Casimir bounds for Cu₁₂ as a 12-site fragment of the triangular lattice

All 12 sites are Cu²⁺ (s = 1/2). H = Σ J Sᵢ·Sⱼ over 15 bonds (model values, cm⁻¹):
J = 20 on 1–3, 2–4, 3–6, 3–7, 4–8, 5–6, 5–9, 6–10, 7–8, 7–10, 9–11, 10–12
J = −10 on 1–2, 6–7, 11–12
Bound E₀, the lowest of its 4096 energies, by splitting H into solvable pieces.

Bounds are rounded outwards (lower ones down, upper ones up). Gaps, the slack and its shares come from the printed numbers.

If H is a sum of pieces, E₀ is at least the sum of their lowest eigenvalues. S(A) sums the spins on the sites A, so S(A)² = Σ s(s+1) + 2Σ Sᵢ·Sⱼ. Two such spins of sizes a and b, coupled to c (written a ⊗ b → c), have S(A)·S(B) = [c(c+1) − a(a+1) − b(b+1)]/2. Images are under (1 12)(2 11)(3 10)(4 9)(5 8)(6 7).

Minimizing each bond, E₀ ≥ −3×10×(1/2)×(1/2) − 12×20×(1/2)×(1/2 + 1) = −187.5. That would need S₃·S(1,6,7) = −3×0.75 = −2.25, below its minimum −1.25.

A star is a site with some of its neighbours. A linear program shares the couplings among stars:
  20 S₃·S(1,6) ≥ −20×(1/2)×(1 + 1) = −20; likewise S₁₀·S(7,12)
  20 S₄·S(2,8) ≥ −20×(1/2)×(1 + 1) = −20; likewise S₉·S(5,11)
  20 S₆·S(5,10) ≥ −20×(1/2)×(1 + 1) = −20; likewise S₇·S(3,8)
  −10 S₁·S₂ ≥ −10×(1/2)×(1/2) = −2.5; likewise S₁₁·S₁₂
  −10 S₆·S₇ ≥ −10×(1/2)×(1/2) = −2.5
So E₀ ≥ −2×20 − 2×20 − 2×20 − 2×2.5 − 2.5 = −127.5. Triangles such as S(3,6,7)² gain nothing. Bicliques such as S(3,10)·S(6,7) gain nothing.

Any state's mean energy bounds E₀ from above. A collinear state with 2, 3, 5, 8, 10, 11 down frustrates 1–2, 11–12 and gives −12×5 − 2.5 + 2×2.5 = −57.5. In a coupled state Sᵢ acts as gᵢS(A) (projection theorem), with g = 1 at first. Joining A to B adds the energy K times the product S(A)·S(B), where K = Σ J gᵢgⱼ over the bonds between them:
  Align S(2,8) to 1: g = 1/2.
  Align S(5,11) to 1: g = 1/2.
  Align S(6,7) to 1: g = 1/2, inner bonds −10×0.25 = −2.5.
  S(2,8) with S₄, 1 ⊗ 1/2 → 1/2: product (0.75 − 2 − 0.75)/2 = −1, K = 2×20×(1/2) = 20, energy −20; g scales by (2 − 1)/0.75 = 4/3 and −1/3.
  S(2,4,8) with S₁₀, 1/2 ⊗ 1/2 → 1: product (2 − 0.75 − 0.75)/2 = 0.25, K = 0, energy 0; g scales by 1/2 and 1/2.
  S(5,11) with S₉, 1 ⊗ 1/2 → 1/2: product (0.75 − 2 − 0.75)/2 = −1, K = 2×20×(1/2) = 20, energy −20; g scales by (2 − 1)/0.75 = 4/3 and −1/3.
  S₃ with S(5,9,11), 1/2 ⊗ 1/2 → 1: product (2 − 0.75 − 0.75)/2 = 0.25, K = 0, energy 0; g scales by 1/2 and 1/2.
  S₁ with S(3,5,9,11), 1/2 ⊗ 1 → 1/2: product (0.75 − 0.75 − 2)/2 = −1, K = 20×(1/2) = 10, energy −10; g scales by (0.75 − 1)/0.75 = −1/3 and 4/3.
  S(2,4,8,10) with S₁₂, 1 ⊗ 1/2 → 1/2: product (0.75 − 2 − 0.75)/2 = −1, K = 20×(1/2) = 10, energy −10; g scales by (2 − 1)/0.75 = 4/3 and −1/3.
  S(1,3,5,9,11) with S(2,4,8,10,12), 1/2 ⊗ 1/2 → 1: product (2 − 0.75 − 0.75)/2 = 0.25, K = −2×10×(−1/3)×(4/9) = 80/27, energy 20/27; g scales by 1/2 and 1/2.
  S(1…5,8…12) with S(6,7), 1 ⊗ 1 → 0: product (0 − 2 − 2)/2 = −2, K = 4×20×(1/3)×(1/2) + 2×20×(2/9)×(1/2) = 160/9, energy −320/9.
So E₀ ≤ −2.5 − 2×20 − 2×10 + 20/27 − 320/9 = −5255/54, with S = 0.

method | certified E₀ | relative gap to −105.23
15 bonds | ≥ −187.50 | 78%
+ 38 stars | ≥ −127.50 | 21%
+ 2 triangles | ≥ −127.50 | 21%
+ 1 biclique | ≥ −127.50 | 21%
+ mixtures of S(A)², S(B)², S(A)·S(B) on pairs, ≤ 6 connected sites, stars or bicliques (0.1 s) | ≥ −120.19 | 14%
SDP, ⟨O†O⟩ ≥ 0 for O linear in the spins (36 moments, <0.1 s) | ≥ −181.60 | 73%
SDP, O quadratic (801 moments, 0.6 s) | ≥ −105.79 | 0.53%
collinear | ≤ −57.50 | 45%
coupled | ≤ −97.31 | 7.5%
diagonalization (blocks ≤ 297, <0.1 s) | −105.24 to −105.23 | 0

Uncertified ⟨Sᵢ·Sⱼ⟩, averaged over images, in the ground state (coupled state in brackets): 0.010 (−0.037) on 1–2, −0.592 (−0.500) on 1–3, −0.671 (−0.500) on 2–4, −0.295 (−0.333) on 3–6, −0.236 (−0.333) on 3–7, −0.253 (−0.500) on 4–8, −0.536 (−0.222) on 5–6, 0.170 (0.250) on 6–7. The last split's slack, −105.23 + 127.5 = 22.27, divides among its pieces by how far their means in that state (from unrounded correlations) exceed their minima:
piece | mean | minimum | share with images
20 S₆·S(5,10) | −15.44 | −20 | 41%
−10 S₁·S₂ | −0.1 | −2.5 | 22%
20 S₃·S(1,6) | −17.75 | −20 | 20%
20 S₄·S(2,8) | −18.47 | −20 | 14%
−10 S₆·S₇ | −1.70 | −2.5 | 4%
Rounding makes the shares total 101%.

Diagonalization finds S = 0 for the ground state. It puts other total spins, led by 1, above −100.68, so at least 4.55 cm⁻¹ higher.